Josephson-coupled rotors on a graph of five sites and five bonds

Each site has an angle θᵢ of period 2π, with Lᵢ = −i∂/∂θᵢ and θᵢⱼ = θᵢ − θⱼ. Enclose the lowest eigenvalue E₀ of
  (a) H = 3L₁² + 3L₂² + 2L₃² + 2L₄² + 3L₅² − 6 cos θ₁₂ − 30 cos θ₁₃ − 30 cos θ₂₃ − 30 cos θ₃₄ − 30 cos θ₄₅
  (b) H = 2L₁² + 2L₂² + 2L₃² + 2L₄² + L₅² − 40 cos θ₁₂ − 40 cos θ₁₃ − 40 cos θ₂₃ − 20 cos θ₃₄ − 20 cos θ₄₅
  (c) H = 3L₁² + 3L₂² + L₃² + L₄² + 3L₅² − 6 cos θ₁₂ − 8 cos θ₁₃ − 8 cos θ₂₃ − 6 cos θ₃₄ − 6 cos θ₄₅
  (d) H = L₁² + L₂² + 2L₃² + 2L₄² + L₅² − 60 cos θ₁₂ − 60 cos θ₁₃ − 60 cos θ₂₃ − 6 cos θ₃₄ − 12 cos θ₄₅

Bounds are rounded outwards (lower ones down, upper ones up). Percentages come from the rounded numbers as printed.

(a) For positive ψ, the least value of Hψ/ψ is a lower bound (Barta). Take ln ψ = (1/2) cos θ₁₂ + cos θ₁₃ + cos θ₂₃ + cos θ₃₄ + (3/2) cos θ₄₅. With aᵢⱼ for its coefficients and sᵢ = Σⱼ aᵢⱼ, Lᵢ²ψ/ψ = Σⱼ aᵢⱼ cos θᵢⱼ − (Σⱼ aᵢⱼ sin θᵢⱼ)², and by Cauchy–Schwarz the square is at most sᵢΣⱼ aᵢⱼ sin²θᵢⱼ. The sites have s = 3/2, 3/2, 3, 5/2, 3/2. For H = Σ CᵢLᵢ² − Σ Jᵢⱼ cos θᵢⱼ, a bond with cosine c then contributes at least −aᵢⱼ(Cᵢsᵢ + Cⱼsⱼ)(1 − c²) − [Jᵢⱼ − aᵢⱼ(Cᵢ + Cⱼ)]c:
  1–2: −(9/2)(1 − c²) − 3c ≥ −5, at c = 1/3
  1–3, 2–3: −(21/2)(1 − c²) − 25c ≥ −25, at c = 1
  3–4: −11(1 − c²) − 26c ≥ −26, at c = 1
  4–5: −(57/4)(1 − c²) − (45/2)c ≥ −879/38, at c = 15/19
Adding the minima, E₀ ≥ −3957/38 ≥ −104.1316.

For an upper bound, take cos⁶(θ₁₃/2) cos⁶(θ₂₃/2) cos⁶(θ₃₄/2) cos⁶(θ₄₅/2). These bonds form a tree, so their angles are independent. A power n has ⟨cos θ⟩ = n/(n + 1), and adds n²/(8n − 4) to ⟨L²⟩ at each end. A bond outside the tree has the product of these means along its path, as the sines average to 0. So ⟨H⟩ = 5·(9/11) + 5·(9/11) + 4·(9/11) + 5·(9/11) − 6·(6/7)·(6/7) − 30·(6/7) − 30·(6/7) − 30·(6/7) − 30·(6/7) ≤ −91.7198.

Hence −104.1316 ≤ E₀ ≤ −91.7198, a gap of 36% of the trial energy's height above the classical minimum (126 − 91.7198 = 34.2802).

(b) Take ln ψ = (3/2) cos θ₁₂ + (3/2) cos θ₁₃ + (3/2) cos θ₂₃ + (1/2) cos θ₃₄ + (3/2) cos θ₄₅. The sites have s = 3, 3, 7/2, 2, 3/2. The bonds give
  1–2: −18(1 − c²) − 34c ≥ −613/18, at c = 17/18
  1–3, 2–3: −(39/2)(1 − c²) − 34c ≥ −2677/78, at c = 34/39
  3–4: −(11/2)(1 − c²) − 18c ≥ −18, at c = 1
  4–5: −(33/4)(1 − c²) − (31/2)c ≥ −1025/66, at c = 31/33
Adding the minima, E₀ ≥ −136.2269.

For an upper bound, take cos¹²(θ₁₂/2) cos¹²(θ₁₃/2) cos⁶(θ₃₄/2) cos⁶(θ₄₅/2). So ⟨H⟩ = 4·(36/23) + 4·(36/23) + 4·(9/11) + 3·(9/11) − 40·(12/13) − 40·(12/13) − 40·(12/13)·(12/13) − 20·(6/7) − 20·(6/7) ≤ −123.9656.

Hence −136.2269 ≤ E₀ ≤ −123.9656, a gap of 34% of the trial energy's height above the classical minimum (160 − 123.9656 = 36.0344).

(c) Take ln ψ = (1/2) cos θ₁₂ + (1/2) cos θ₁₃ + (1/2) cos θ₂₃ + cos θ₃₄ + (1/2) cos θ₄₅. The sites have s = 1, 1, 2, 3/2, 1/2. The bonds give
  1–2: −3(1 − c²) − 3c ≥ −15/4, at c = 1/2
  1–3, 2–3: −(5/2)(1 − c²) − 6c ≥ −6, at c = 1
  3–4: −(7/2)(1 − c²) − 4c ≥ −65/14, at c = 4/7
  4–5: −(3/2)(1 − c²) − 4c ≥ −4, at c = 1
Adding the minima, E₀ ≥ −683/28 ≥ −24.3929.

For an upper bound, take cos⁴(θ₁₃/2) cos⁴(θ₂₃/2) cos⁴(θ₃₄/2) cos²(θ₄₅/2). So ⟨H⟩ = 4·(4/7) + 4·(4/7) + 2·(4/7) + 4·(1/3) − 6·(4/5)·(4/5) − 8·(4/5) − 8·(4/5) − 6·(4/5) − 6·(2/3) = −9656/525 ≤ −18.3923.

Hence −24.3929 ≤ E₀ ≤ −18.3923, a gap of 38% of the trial energy's height above the classical minimum (34 − 18.3923 = 15.6077).

(d) Take ln ψ = 3 cos θ₁₂ + 2 cos θ₁₃ + 2 cos θ₂₃ + (1/2) cos θ₃₄ + cos θ₄₅. The sites have s = 5, 5, 9/2, 3/2, 1. The bonds give
  1–2: −30(1 − c²) − 54c ≥ −543/10, at c = 9/10
  1–3, 2–3: −28(1 − c²) − 54c ≥ −1513/28, at c = 27/28
  3–4: −6(1 − c²) − 4c ≥ −20/3, at c = 1/3
  4–5: −4(1 − c²) − 9c ≥ −9, at c = 1
Adding the minima, E₀ ≥ −178.0381.

For an upper bound, take cos²⁰(θ₁₂/2) cos¹⁶(θ₁₃/2) cos²(θ₃₄/2) cos⁴(θ₄₅/2). So ⟨H⟩ = 2·(100/39) + 3·(64/31) + 4·(1/3) + 3·(4/7) − 60·(20/21) − 60·(16/17) − 60·(20/21)·(16/17) − 6·(2/3) − 12·(4/5) ≤ −166.6255.

Hence −178.0381 ≤ E₀ ≤ −166.6255, a gap of 36% of the trial energy's height above the classical minimum (198 − 166.6255 = 31.3745).